The Ge–H spin correlation in germane from density matrices under an energy cap

Germane, GeH₄, is a regular tetrahedron with twofold axes x, y and z. It has Ge–H = 1.54 Å. Ĥ is the Coulomb Hamiltonian of 8 electrons (28 more are frozen) in 8 orbitals: 4a₁² 4t₂⁶ of Hartree–Fock (RHF) in cc-pVDZ, and the 4 virtual combinations closest to the STO-3G space. Its rounded integrals define a finite-basis problem, not the continuum one. Energies are in mEh, with totals counted from E(RHF) = −2077.643 Eh. The Fock levels are 4a₁ −738 (59% on Ge), 4t₂ −471 (60% on H), 5a₁ 384 (60% on H) and 5t₂ 431 (61% on Ge). Percentages are uncertified weights of orbitals on sets of like atoms and, below, of vectors in excitations i → a of the RHF determinant (only the largest are listed).

ψ is the lowest of 468 ¹A states (in D₂), and A is the Ge–H spin correlation, the scalar product of the valence spins on the two atoms, averaged over the 4 such bonds. Operators are projected on these states. Atomic orbitals are the valence STO-3G functions, projected on the active orbitals and Löwdin-orthogonalized. Enclose ⟨A⟩ in ψ by semidefinite programs over the 316 elements of the one- and two-electron density matrices, given the electron number N, the spin S and an upper bound U on the energy. Bounds are rounded outwards. Widths are taken from the printed bounds; other table entries, intermediate steps and diagnostics use unrounded values.

On the ¹A states, verified factorizations give A₋ = −1.5 ≤ A ≤ A₊ = 0. Every state has ⟨O†O⟩ ≥ 0 for O ~ aa (D), a†a† (Q) and a†a (G), and ⟨O†O + OO†⟩ ≥ 0 for aaa (T1) and a†aa (T2). For O ~ a†a that keep its spin and spatial symmetry, the eigenstate ψ also obeys 4 Brillouin equations ⟨[Ĥ, O]⟩ = 0 (B) and, being the lowest, stability, ⟨[O†, [Ĥ, O]]⟩ ≥ 0 (St). So ⟨A⟩ lies between the extremes of A over all density matrices that pass these tests and have ⟨Ĥ⟩ ≤ U; no gap is needed. With U = −53.50, from full CI, verified dual solutions give these intervals, whose widths are in units of 0.0878, the distance from RHF's −0.3588 to the uncertified true −0.4466:
conditions | largest block | seconds | energy ≥ | ⟨A⟩ | width
D and occupations ≤ 2 | 12 | 0.16 | −1656 | [−1.85, 1.13] | 34
DQ | 12 | 0.21 | −127 | [−0.92, −0.13] | 9.0
DQG | 16 | 0.45 | −70 | [−0.57, −0.36] | 2.4
DQG + B | 16 | 0.45 | −70 | [−0.57, −0.36] | 2.4
DQG + T1 + T2 | 128 | 18 | −53.64 | [−0.456, −0.437] | 0.22
DQG + T1 + T2 + B | 128 | 17 | −53.64 | [−0.456, −0.438] | 0.21

B removes under 3% of the DQG width. It cannot raise the energy bound, since the relaxed set is closed under orbital rotations. T1 and T2 take the distance from that bound to U from 16.5 to 0.14, for which a square-root law predicts a width of 0.21×√(0.14/16.5) ≈ 0.019; it is 0.019. Keeping occupations between 0 and 2, DQG + B gives [−0.58, −0.35] without D, [−0.59, −0.35] without Q and [−0.92, −0.13] without G.

On states of this N and S, with the squares O†O sorted by O's spin, the DQG certificates read, with rounded multipliers, A + 0.57 ⪰ 0.00325(U − Ĥ) + squares, whose mean in ψ includes 39% from triplet G, 33% from singlet G and 14% from singlet Q; and −0.36 − A ⪰ 0.00303(U − Ĥ) + squares, whose mean in ψ includes 33% from triplet G, 26% from singlet Q and 20% from singlet G. DQG's extreme one-electron density matrices (uncertified) differ most in:
element | at the minimum | in ψ | at the maximum
4a₁–5a₁ | −0.005 | 0.008 | 0.053
4t₂–5t₂ | 0.029 | 0.005 | −0.025
5t₂ (one orbital) | 0.056 | 0.020 | 0.020
4a₁ | 1.952 | 1.986 | 1.983
The minimum has |⟨[Ĥ, O]⟩| = 32 for the rotation of 4t₂ into 5t₂, and a violated doublet T2 condition, led by a†(4a₁) a(4a₁) a(5a₁). The maximum has |⟨[Ĥ, O]⟩| = 31 for the rotation of 4a₁ into 5a₁, and a violated doublet T2 condition, led by a†(4a₁) a(4a₁) a(5a₁).

Looser caps give these intervals, beside the extremes over genuine states under the same cap:
cap U | all ¹A states (uncertified) | DQG | DQG + B | DQG + B + St
none | – | [A₋, A₊] | [A₋, A₊] | [−1.50, A₊]
0 (RHF) | [−0.64, −0.29] | [−0.70, −0.26] | [−0.69, −0.26] | [−0.69, −0.26]
−51.5 (CISD) | [−0.482, −0.413] | [−0.58, −0.36] | [−0.58, −0.36] | [−0.58, −0.36]
−53.50 (full CI) | [−0.4485, −0.4447] | [−0.57, −0.36] | [−0.57, −0.36] | [−0.57, −0.36]

The RHF value, −0.3588, is first excluded by DQG, and DQG + T1 + T2 + B proves that correlation in this space lowers ⟨A⟩ by 0.079 to 0.098. ⟨A⟩ is negative, as DQ is the first to prove.